The dipole moment μ_z of NH₂CHCHCHCHCHO from energy bounds alone

C₅H₇NO is the planar all-trans zigzag NH₂–CH–CH–CH–CH–CH–O, numbered 1 to 7 in that order. Its chain bonds lie in the yz plane at ±30° to +y, with the even atoms towards +z, and all its angles are 120°. It has N1–C2 = 1.36, C2–C3 = 1.37, C3–C4 = 1.44, C4–C5 = 1.37, C5–C6 = 1.46, C6–O7 = 1.22, N–H = 1.01 and C–H = 1.09 Å. Ĥ is the Coulomb Hamiltonian of 8 π electrons (44 more are frozen) in 7 orbitals: π₁² π₂² π₃² π₄² of Hartree–Fock (RHF) in cc-pVDZ, and the 3 virtual π combinations closest to the STO-3G space. Its rounded integrals define a finite-basis problem, not the continuum one. Energies are in mEh, with totals counted from E(RHF) = −322.706 Eh. The Fock levels are π₁ −530 (49% on N1), π₂ −507 (46% on O7), π₃ −411 (32% on C4), π₄ −279, π₅ 169 (28% on C4), π₆ 308 (29% on C6) and π₇ 408 (27% each on C4 and C5). Percentages are uncertified weights of orbitals on atoms and, below, of vectors in excitations i → a of the RHF determinant (only the largest are listed).

ψ is the lowest of 490 ¹A′ states (in Cs), and A is the dipole moment μ_z, Σqz over all charges q, about the centre of nuclear charge (in D). Operators are projected on these states. Enclose ⟨A⟩ in ψ from the concavity of the lowest energy of Ĥ + λA, using a sharp floor under the second level and these trial states, found anew at each λ in fixed orbitals: configuration interaction truncated by excitation rank. Bounds are rounded outwards. Widths are taken from the printed bounds; other table entries, intermediate steps and diagnostics use unrounded values.

As exceptions, the worked example's bounds on ⟨A⟩, its δ, each λ* and ratios quoted in the text come from the printed numbers. The Ritz bound U is rounded up, and Temple's L down.

Shell by shell, RHF gives −1.4154 (frozen electrons) + 2×0.5058 (π₁) − 2×0.0641 (π₂) + 2×0.2813 (π₃) + 2×0.7041 (π₄) ≈ 1.439. A's spectrum lies between A₋ = −11.3 and A₊ = 9.4. With ψ as a trial state, the lowest ¹A′ level of Ĥ + λ(A − 1.4) obeys E₀(λ) ≤ E₀(0) + λ(⟨A⟩ − 1.4). So ⟨A⟩ is enclosed by a Ritz bound U ≥ E₀(0) and Temple's L = E − σ²/(β − E) ≤ E₀(±λ), where E and σ are a trial state's mean energy and spread. β is the second level (at λ = 0, 84% π₄ → π₅) rounded down, and is proved by an untimed Cholesky factorization after lifting the lowest state. λ is in mEh per D.

CISDT (255 functions) has U = −67.4. At λ = 50, L = −141.69 − 75.340²/(59 + 141.69) ≈ −170.0, so ⟨A⟩ ≥ 1.4 + (−170.0 + 67.4)/50 ≈ −0.7. At λ = −20, L = −68.21 − 65.687²/(219 + 68.21) ≈ −83.3, so ⟨A⟩ ≤ 1.4 + (−67.4 + 83.3)/20 ≈ 2.2.
λ | E | σ | β | L | ⟨A⟩
−100 | −242.6 | 19.9 | 117 | −243.7 | ≤ 3.2
−50 | −102.3 | 44.4 | 199 | −108.8 | ≤ 2.3
−20 | −68.2 | 65.7 | 219 | −83.3 | ≤ 2.2
−10 | −65.6 | 71.3 | 218 | −83.6 | ≤ 3.1
−5 | −66.0 | 73.6 | 215 | −85.3 | ≤ 5.0
0 | −67.5 | 75.4 | 211 | −87.9 | –
10 | −73.7 | 78.0 | 195 | −96.3 | ≥ −1.5
20 | −84.2 | 78.9 | 170 | −108.8 | ≥ −0.7
50 | −141.7 | 75.3 | 59 | −170.0 | ≥ −0.7
100 | −325.4 | 88.2 | −227 | −404.6 | ≥ −2.0
200 | −1026.4 | 367 | −905 | −2138.8 | ≥ −9.0

Summed over excited states, the uncertified curvature −E₀″(0) is χ = 2×0.737²/306 (21% π₄² → π₅²) + 2×1.35²/472 (21% π₄ → π₇) + 2×0.946²/487 (35% π₃ → π₆) + 2×1.86²/608 (30% π₃ → π₇) + … ≈ 0.0425. If the uncertainty δ = U − L(0) = 20.5 and χ stayed constant, ±λ would give a width of 2δ/λ + χλ, which is least, 2.6, at λ* = √(41.0/0.0425) ≈ 31. Of the actual 2.9, rounding aside, about 52% comes from curvature, 39% from the errors of L and the rest from the error of U.

For each trial space, trying round λ in a range set by λ*, the excitation gap and A's spread, and with the width in units of 0.479, the distance from RHF's 1.439 to the uncertified true 0.960:
trial | dimension | ms each | δ | λ* | best λ tried | lower | upper | width
RHF | 1 | <0.1 | 270 | 110 | 20, −50 | A₋ | A₊ | 43
CISD | 91 | 0.7 | 22 | 32 | ±20 | −1.1 | 2.5 | 7.5
CISDT | 255 | 5 | 20 | 31 | 50, −20 | −0.7 | 2.2 | 6.1
CISDTQ | 420 | 14 | 0.57 | 5.2 | ±5 | 0.72 | 1.18 | 0.96
CISDTQ5 | 480 | 18 | 0.41 | 4.4 | ±5 | 0.76 | 1.15 | 0.81

From CISDT to CISDTQ5, δ shrinks 49-fold and the width 7.4-fold. The RHF value, 1.439, is first excluded by CISDTQ, and CISDTQ5 proves that correlation in this space lowers ⟨A⟩ by 0.28 to 0.68 D. ⟨A⟩ is positive, as CISDTQ is the first to prove. Of the uncertified shift, −0.479, changes of occupation (chiefly π₂ −0.051, π₃ −0.049, π₄ −0.075, π₅ +0.095 and π₆ +0.056) supply −0.200. The other −0.279 is off-diagonal, A_pq times the density matrix, with its largest terms from π₄–π₅ (2×0.758×(−0.0839) ≈ −0.13), π₂–π₆ (2×1.10×(−0.0253) ≈ −0.056) and π₃–π₅ (2×0.895×(−0.0257) ≈ −0.046).

Varying N1–C2, with new orbitals, CISDTQ5 gives:
N1–C2 | RHF value | β − U | δ | λ | lower | upper
1.20 Å | 1.5 | 268 | 0.31 | ±5 | 0.82 | 1.18
1.36 Å | 1.44 | 282 | 0.41 | ±5 | 0.76 | 1.15
1.50 Å | 1.43 | 293 | 0.47 | ±5 | 0.78 | 1.19
1.60 Å | 1.44 | 293 | 0.51 | ±5 | 0.82 | 1.24